Bounds on ground-state correlations in the infinite-U Hubbard model on the dimerized chain at n = 1/2

Spin-½ electrons move on an infinite one-dimensional lattice with sites A and B in each cell, and the operators c are projected so that no site is doubly occupied. Each cell's bonds, with the far end's cell offset in brackets, are of two types:
  α (strong): A–B, with t = 1
  β (weak): B–A(1), with t = 0.5
Each site has two bonds.

  H = −Σ_bonds t T_ij,

with T_ij = Σ_σ (c†_iσ c_jσ + h.c.) and n_i = n_i↑ + n_i↓. There are n = 1/2 electrons per site, or 1 per cell, and e is the ground-state energy per site. What can be proved about ⟨S(A0)·S(B0)⟩ and ⟨T(A0,B0)⟩, with S_i the spin at i, and about other local means, in any ground state averaged over the translations and point symmetries of H? Sites are named by position, so B1 is site B of cell 1.

Bounds and proved ranges are rounded outwards (lower ends down, upper ends up), and a tiny safety margin can shift even round values. Percentages and ratios come from the printed numbers.

Averaging also over spin rotations changes none of the means bounded here. The state's expectation values (moments) have the given density, and obey four more kinds of constraint. Minimizing and maximizing a mean over all symmetric moments that do so is a semidefinite program, whose dual certifies the range.

Positivity: ⟨O†O⟩ ≥ 0 for every O on one bond, and for all linear combinations of the following. Operators are taken from windows: those of radius 0 to 10, counted in bonds, around the site A0 hold 1, 3, 5, 7, …, 19 and 21 sites. The largest supplies c_i. That of radius 6 supplies S_i; n_i; c†_i c_j; c_i c_j; ñ_i c_j; S_i c_j; S_i S_j. Here a pair i, j is a bond; ñ_i = n_i − 2/3. Adjoints and all spin components are included. These involve 654 moments and give e ≥ −0.53882.

Energy: a ground state lies below every trial state. Uncorrelated sites, filled at random, have energy 0. A Fermi sea with one fixed spin direction on each site (a net spin of 0.25 per site) gives e ≤ −0.53177. A matrix-product state of bond dimension 16 gives e ≤ −0.53177, with Sᶻ = 1/2 per cell. So the moments' energy is held below −0.53177.

Stationarity: ⟨[H, O]⟩ = 0 for every number-conserving O. A search among O of low degree gave 13 independent equations with no new moments, raising the bound to −0.53866.

Stability: the state is a ground state of H − μN for some chemical potential μ, so ⟨O†[H − μN, O]⟩ ≥ 0. This is imposed for linear combinations of one-site operators from the window of radius 6. Since μ is unknown, they have to conserve N. For Hermitian O it is the sum rule ⟨[O, [H, O]]⟩ ≥ 0:
  O = n(A1) gives ⟨T(A1,B1)⟩ + 0.5⟨T(B0,A1)⟩ ≥ 0.

The table has the proved ranges as constraints are added, and then as some are weakened again.
constraints | ⟨S(A0)·S(B0)⟩ | ⟨T(A0,B0)⟩ | seconds
single bonds and energy | −0.164 to 0.055 | 0.563 to 1.000 | <0.1
positivity and energy | −0.049 to 0.017 | 0.841 to 0.976 | 3
+ stationarity | −0.045 to 0.014 | 0.848 to 0.953 | 3
+ stability | −0.045 to 0.014 | 0.848 to 0.953 | 3
no energy ceiling | −0.376 to 0.126 | −0.001 to 0.990 | 3
no energy ceiling and no stability | −0.376 to 0.126 | −0.990 to 0.990 | 3
For ⟨S(A0)·S(B0)⟩, stationarity narrows the range by 11%. With no ceiling it is 8.5 times as wide. For ⟨T(A0,B0)⟩, stationarity narrows the range by 22%. With no ceiling it is 9.4 times as wide, and there stability cuts 50% of the range.

With all constraints, the proved ranges are these, beside uncertified values.
mean | bonds apart | proved range | best trial state | mean field
⟨T(A0,B0)⟩ | 1 | 0.848 to 0.953 | 0.934 | 0.934
⟨T(B0,A1)⟩ | 1 | 0.221 to 0.431 | 0.259 | 0.259
⟨T(A0,A1)⟩ | 2 | −0.009 to 0.296 | 0.081 | 0.000
⟨T(A0,B1)⟩ | 3 | −0.271 to 0.270 | −0.074 | −0.225
⟨T(B0,A2)⟩ | 3 | −0.266 to 0.222 | −0.006 | −0.033
⟨S(A0)·S(B0)⟩ | 1 | −0.045 to 0.014 | −0.003 | 0.008
⟨S(B0)·S(A1)⟩ | 1 | −0.159 to 0.061 | −0.020 | 0.058
⟨S(A0)·S(A1)⟩ | 2 | −0.171 to 0.108 | −0.021 | 0.063
⟨S(A0)·S(B1)⟩ | 3 | −0.201 to 0.190 | −0.020 | 0.059
⟨S(B0)·S(A2)⟩ | 3 | −0.223 to 0.223 | −0.021 | 0.062
⟨S(A0)·S(A2)⟩ | 4 | −0.218 to 0.218 | −0.019 | 0.063
⟨n(A0) n(B0)⟩ | 1 | 0.023 to 0.071 | 0.032 | 0.032
⟨n(B0) n(A1)⟩ | 1 | 0.198 to 0.255 | 0.233 | 0.233
⟨n(A0) n(A1)⟩ | 2 | 0.228 to 0.270 | 0.250 | 0.250
⟨n(A0) n(B1)⟩ | 3 | 0.211 to 0.268 | 0.237 | 0.237
⟨n(B0) n(A2)⟩ | 3 | 0.215 to 0.282 | 0.250 | 0.250

The sign of the spin correlation is left open for ⟨S(A0)·S(B0)⟩, ⟨S(B0)·S(A1)⟩, ⟨S(A0)·S(A1)⟩, ⟨S(A0)·S(B1)⟩, ⟨S(B0)·S(A2)⟩ and ⟨S(A0)·S(A2)⟩. The ranges prove, for instance, ⟨T(A0,B0)⟩ > ⟨T(B0,A1)⟩ and ⟨n(B0) n(A1)⟩ > ⟨n(A0) n(B0)⟩. They exclude none of the mean-field values. The energy itself is known to 1.3% of the 0.53177 gained over the uncorrelated sites: −0.53866 ≤ e ≤ −0.53177.